The one-dimensional soft-Coulomb model of He₃²⁺

Four electrons on a continuous line repel by w(r) = 1/√(r² + 1), in atomic units. Fixed nuclei of charges 2, 2 and 2 at x = −2.5, 0 and 2.5 attract each with v(x) = −2/√((x + 2.5)² + 1) − 2/√(x² + 1) − 2/√((x − 2.5)² + 1). E is the lowest singlet, and E′ the lowest triplet. Nuclear repulsion is not included.

Bounds, including those on v, orbital energies and Onsager's cost, are rounded outwards (lower ones down, upper ones up). Gaps and the percentage recovered come from the printed numbers.

Cutting the line at ±10 with Neumann conditions can only lower E, and v ≥ −0.623 outside. With one, two, three or four electrons out there, their repulsion dropped and the rest bounded as below, the energy is at least −7.580 − 0.623 = −8.203, −5.650 − 2 × 0.623 = −6.896, −3.122 − 3 × 0.623 = −4.991 or −4 × 0.623 = −2.492. So a lower bound for |x| < 10 holds on the whole line, up to −8.203.

At the nuclei, v(0) = −2/√7.25 − 2 − 2/√7.25 = −3.486 and v(2.5) = −2/√26 − 2/√7.25 − 2 = −3.135. Inside the cuts, orbitals 1 to 6 have energies of at least −3.122, −2.759, −2.453, −1.921, −1.509, −1.186. Dropping w gives E ≥ −2 × 3.122 − 2 × 2.759 = −11.762.

Onsager: w is positive definite, so the four electrons with countercharges 1.2, 1.3 and 1.2 at −2.5, 0 and 2.5 have energy ≥ 0, self-terms included. In place of their repulsion, v becomes −0.8/√((x + 2.5)² + 1) − 0.7/√(x² + 1) − 0.8/√((x − 2.5)² + 1), at a cost of ½(4 + 1.2² + 1.3² + 1.2²)w(0) + 3.12w(2.5) + 1.44w(5) ≤ 5.727. The new levels inside the cuts give E ≥ −2 × 1.136 − 2 × 0.930 − 5.727 = −9.859, recovering 69% of w's effect (about 2.75).

A preliminary trial state gives E ≤ −9.01. Bazley's inequality w ≥ P[P(w + c)⁻¹P]⁻¹P − c holds for any projection P and shift c > 0. If P keeps the orbital products with energy under the cutoff −9.01 + 6c, all others stay at or above −9.01, and a finite matrix gives the bound. Projected singly, the pairs in the orbitals (1,1,2,2), even or odd under exchange, would trade means for harmonic means:
pair | number | ⟨w⟩ | 1/⟨1/(w + 0.05)⟩ − 0.05
(1,1) even | 1 | 0.669 | 0.580
(1,2) odd | 3 | 0.512 − 0.119 ≈ 0.393 | 0.349
(1,2) even | 1 | 0.512 + 0.119 ≈ 0.631 | 0.545
(2,2) even | 1 | 0.517 | 0.378
First order is about −11.762 + 0.669 + 3 × 0.393 + 0.631 + 0.517 ≈ −8.766. The cutoff −8.71 keeps 84 singlets and gives −9.029. The best trial state's main configurations in the first eight orbitals have these uncertified weights.
orbitals | energy | in that matrix's lowest state | in the best trial state
(1,1,2,2) | −2 × 3.122 − 2 × 2.759 = −11.762 | 0.7444 | 0.7404
(1,2,2,3) | −3.122 − 2 × 2.759 − 2.453 = −11.093 | 0.1212 | 0.1215
(1,1,2,4) | −2 × 3.122 − 2.759 − 1.921 = −10.924 | 0.0876 | 0.0879
(1,1,3,3) | −2 × 3.122 − 2 × 2.453 = −11.150 | 0.0314 | 0.0323
(1,2,2,5) | −3.122 − 2 × 2.759 − 1.509 = −10.149 | 0.0030 | 0.0031
(1,1,2,6) | −2 × 3.122 − 2.759 − 1.186 = −10.189 | 0.0028 | 0.0030
(1,1,3,5) | −2 × 3.122 − 2.453 − 1.509 = −10.206 | 0.0021 | 0.0021
all others | – | 0.0075 | 0.0097

Rayleigh–Ritz with walls at ±10 gives upper bounds, and gaps are relative to w's effect, 2.75.
c | cutoff | Neumann states | lower | upper | gap | time
0.05 | −8.71 | 84 | −9.029 | −9.015 | 0.51% | 90 ms
0.2 | −7.81 | 207 | −9.0214 | −9.0164 | 0.18% | 0.12 s
0.5 | −6.01 | 841 | −9.0183 | −9.0170 | 0.047% | 0.53 s
So −9.0183 ≤ E ≤ −9.0170. The trial state has ⟨Σw⟩ ≈ 2.53 and largest natural occupations 1.977, 1.916, 0.089, 0.015, with 1.35, 1.30 and 1.35 electrons nearest to x = −2.5, 0 and 2.5.

The same method encloses the other state.
state | bound without w (inside the cuts) | main orbitals and weight | lower | upper | minus E
lowest triplet | −11.456 | (1,1,2,3), 83% | −8.8317 | −8.8303 | [0.1853, 0.1880]

Moving the three nuclei gives:
spacings | nuclear repulsion | that plus E | E′ − E
1.5, 1.5 | 8w(1.5) + 4w(3) = 5.7025 | [−4.9368, −4.9346] | [0.4347, 0.4424]
2, 2 | 8w(2) + 4w(4) = 4.5479 | [−5.2187, −5.2170] | [0.3064, 0.3123]
2.5, 2.5 | 8w(2.5) + 4w(5) = 3.75559 | [−5.2628, −5.2614] | [0.1853, 0.1880]
3, 3 | 8w(3) + 4w(6) = 3.1874 | [−5.2279, −5.2254] | [0.0901, 0.0954]
4, 4 | 8w(4) + 4w(8) = 2.4364 | [−5.1601, −5.1560] | [0.0066, 0.0151]
So along this path the total has a local minimum between (2, 2) and (3, 3).